Rydberg blockade on a line of 6, at detuning Δ = 1

6 atoms are numbered along a line, and neighbours are blockaded. No such pair may be doubly excited. In units of half the Rabi frequency, H = −Σ σˣᵢ − Δk on the allowed configurations, where k counts excited atoms and Δ = 1. Bound the lowest energy E₀.

Bounds, including those on Hψ/ψ, ⟨k⟩ and the cliques' levels, are rounded outwards (lower ones down, upper ones up). Widths come from the printed bounds.

Keeping the blockade only inside the cliques {1,2}, {3,4}, {5,6} enlarges the space, which can only lower the energy. Each clique is then a superatom whose drive grows as √size, with lowest level −(1 + √(1 + 4×2))/2 = −2, so E₀ ≥ −3×2 = −6.

Off-diagonal elements are ≤ 0, so E₀ ≥ min Hψ/ψ for any ψ > 0 (Barta). The N(k) configurations with k excitations leave at most F(k) atoms free to be excited. Take ψ = 1ᵏ. Then Hψ/ψ (last column) is lowest for an excited set that leaves the most free:
k | N | such a set | its free atoms | F | −k − k − F ≥
0 | 1 | {} | {1…6} | 6 | −6
1 | 6 | {1} | {3,4,5,6} | 4 | −6
2 | 10 | {1,3} | {5,6} | 2 | −6
3 | 4 | {1,3,5} | {} | 0 | −6
So this ψ gives E₀ ≥ −6.00. From above, ψ = 1.1ᵏ weights the rows by N×1.21ᵏ ≈ 1, 7.26, 14.6, 7.09. The unrounded weights give ⟨k⟩ ≥ 1.927, so E₀ ≤ −(1 + 2/1.1)⟨k⟩ ≤ −5.43.

Now let ψ be any function of k. Barta gives E₀ ≥ −6 if every ratio r(k) = ψ(k+1)/ψ(k) has F(k)r(k) ≤ 6 − k − k/r(k−1). Rounding each down:
  r(0) = 6/6 → 1
  r(1) = (6 − 1 − 1/1)/4 → 1
  r(2) = (6 − 2 − 2/1)/2 → 1
and finally 6 − 3 − 3/1 ≈ 0 ≥ 0. This is a tridiagonal eigenproblem with squared off-diagonals (k+1)F(k) = 6, 8, 6. Rayleigh's upper bound replaces F(k) by its mean (k+1)N(k+1)/N(k), giving 6, 2²×10/6 ≈ 6.67, 3²×4/10 ≈ 3.60.

Barta's and Rayleigh's bounds, each optimized separately, with parameters counted after symmetry and widths relative to the 2.5837 that driving provably gains below −3:
  ψ(k), from the two tridiagonal eigenvalues (3 parameters): [−6.0000, −5.4543], 21%
  a factor per excited atom (3 parameters): [−6.0000, −5.5534], 17%
  × a function of k (5 parameters): [−5.8901, −5.5574], 13%
  × a factor per free atom (7 parameters): [−5.6466, −5.5816], 2.5%
  eigenvector (all 21 configurations): [−5.5838, −5.5837]

Eigenvectors also give E₀ ≥ −5.1061 at Δ = 0.75 and −6.0958 at 1.25. By concavity in Δ, the ground state's ⟨k⟩ lies between 4(5.5837 − 5.1061) = 1.9104 and 4(6.0958 − 5.5837) = 2.0484.